Lehmann's and Ritz's bounds from two functions for a hindered plane rotor

(a) A plane rotor has H = −d²/dθ² + V with V = (1/2) cos 2θ − (1/5) cos 3θ, on 2π-periodic functions and in units of its rotational constant. E₀ < E₁ < … are its levels among states odd in θ. Enclose E₀ and E₁ with 2 × 2 matrices.
(b) As in (a), with V = (1/2) cos 2θ − 2 cos 3θ.

Bounds, including those on roots, are rounded outwards (lower ones down, upper ones up). Percentage gaps come from the rounded numbers as printed.

(a) Writing ψ = f(θ) sin θ turns H into −∇² + V on f, where ∇²f = f″ + 2f′ cot θ, with weight sin²θ, and V gains the constant 1. With c = cos θ ∈ [−1, 1] and the constant 1 included, V = −4c³/5 + c² + 3c/5 + 1/2.

Without V, level n is n(n + 2). Since
  V − 2/5 = −4c³/5 + c² + 3c/5 + 1/10 = (c + 1/4)²(11/8 − 4c/5) + (1/40)(c − 3/4)² ≥ 0
min–max gives E₂ ≥ 8 + 2/5 = 42/5.

Put K = H − 42/5, and take χ₁ = 1 and χ₂ = c. Then Kχ₁ = −4c³/5 + c² + 3c/5 − 79/10 and Kχ₂ = −4c⁴/5 + c³ + 3c²/5 − 49c/10. Averaging over the normalized measure, ⟨cⁿ⁺²⟩/⟨cⁿ⟩ = (n + 1)/(n + 4) and odd moments vanish, so ⟨c²⟩ = 1/4, ⟨c⁴⟩ = 1/8, ⟨c⁶⟩ = 5/64 and ⟨c⁸⟩ = 7/128. Then
  A₁₁ = (χ₁, Kχ₁) = ⟨−4c³/5 + c² + 3c/5 − 79/10⟩ = 1/4 − 79/10 = −153/20
  A₁₂ = (χ₁, Kχ₂) = ⟨−4c⁴/5 + c³ + 3c²/5 − 49c/10⟩ = −1/10 + 3/20 = 1/20
  A₂₂ = (χ₂, Kχ₂) = ⟨−4c⁵/5 + c⁴ + 3c³/5 − 49c²/10⟩ = 1/8 − 49/40 = −11/10
  B₁₁ = (Kχ₁, Kχ₁) = ⟨16c⁶/25 − 8c⁵/5 + c⁴/25 + 346c³/25 − 386c²/25 − 237c/25 + 6241/100⟩ = 1/20 + 1/200 − 193/50 + 6241/100 = 11721/200
  B₁₂ = (Kχ₁, Kχ₂) = ⟨16c⁷/25 − 8c⁶/5 + c⁵/25 + 286c⁴/25 − 311c³/25 − 192c²/25 + 3871c/100⟩ = −1/8 + 143/100 − 48/25 = −123/200
  B₂₂ = (Kχ₂, Kχ₂) = ⟨16c⁸/25 − 8c⁷/5 + c⁶/25 + 226c⁵/25 − 236c⁴/25 − 147c³/25 + 2401c²/100⟩ = 7/200 + 1/320 − 59/50 + 2401/400 = 7777/1600
and the overlaps are S = [[1, 0], [0, 1/4]]. A is negative definite, with determinant 673/80.

Write E = 42/5 − s. Ritz's det(A + sS) = 0 is 20s² − 241s + 673 = 0, with roots of at least 7.653 and 4.3969. Lehmann's det(B + sA) = 0 is 538400s² − 6501618s + 18206637 = 0, with roots of at most 7.6628 and 4.4131. The latter is Ritz's method for 1/K on the vectors Kχ, and gives lower bounds on E₀ and E₁, since K has no third negative level.

So 0.7372 ≤ E₀ ≤ 0.7470 and 3.9869 ≤ E₁ ≤ 4.0031, gaps of 0.30% and 0.50% of the numerical spacing. The uncertified numerical values are 0.73861 and 3.99751.

(b) With c = cos θ ∈ [−1, 1] and the constant 1 included, V = −8c³ + c² + 6c + 1/2.

Without V, level n is n(n + 2). Since
  V + 3/2 = −8c³ + c² + 6c + 2 = 8(c + 1/2)²(1 − c) + c² ≥ 0
min–max gives E₂ ≥ 8 − 3/2 = 13/2.

Put K = H − 13/2, and take χ₁ = 1 and χ₂ = c. Then Kχ₁ = −8c³ + c² + 6c − 6 and Kχ₂ = −8c⁴ + c³ + 6c² − 3c. Averaging over the normalized measure, ⟨cⁿ⁺²⟩/⟨cⁿ⟩ = (n + 1)/(n + 4) and odd moments vanish, so ⟨c²⟩ = 1/4, ⟨c⁴⟩ = 1/8, ⟨c⁶⟩ = 5/64 and ⟨c⁸⟩ = 7/128. Then
  A₁₁ = (χ₁, Kχ₁) = ⟨−8c³ + c² + 6c − 6⟩ = 1/4 − 6 = −23/4
  A₁₂ = (χ₁, Kχ₂) = ⟨−8c⁴ + c³ + 6c² − 3c⟩ = −1 + 3/2 = 1/2
  A₂₂ = (χ₂, Kχ₂) = ⟨−8c⁵ + c⁴ + 6c³ − 3c²⟩ = 1/8 − 3/4 = −5/8
  B₁₁ = (Kχ₁, Kχ₁) = ⟨64c⁶ − 16c⁵ − 95c⁴ + 108c³ + 24c² − 72c + 36⟩ = 5 − 95/8 + 6 + 36 = 281/8
  B₁₂ = (Kχ₁, Kχ₂) = ⟨64c⁷ − 16c⁶ − 95c⁵ + 84c⁴ + 27c³ − 54c² + 18c⟩ = −5/4 + 21/2 − 27/2 = −17/4
  B₂₂ = (Kχ₂, Kχ₂) = ⟨64c⁸ − 16c⁷ − 95c⁶ + 60c⁵ + 30c⁴ − 36c³ + 9c²⟩ = 7/2 − 475/64 + 15/4 + 9/4 = 133/64
and the overlaps are S = [[1, 0], [0, 1/4]]. A is negative definite, with determinant 107/32.

Write E = 13/2 − s. Ritz's det(A + sS) = 0 is 8s² − 66s + 107 = 0, with roots of at least 6.033 and 2.216. Lehmann's det(B + sA) = 0 is 1712s² − 15182s + 28125 = 0, with roots of at most 6.232 and 2.637.

So 0.268 ≤ E₀ ≤ 0.467 and 3.863 ≤ E₁ ≤ 4.284, gaps of 5.2% and 11% of the numerical spacing. The uncertified numerical values are 0.3892 and 4.2370.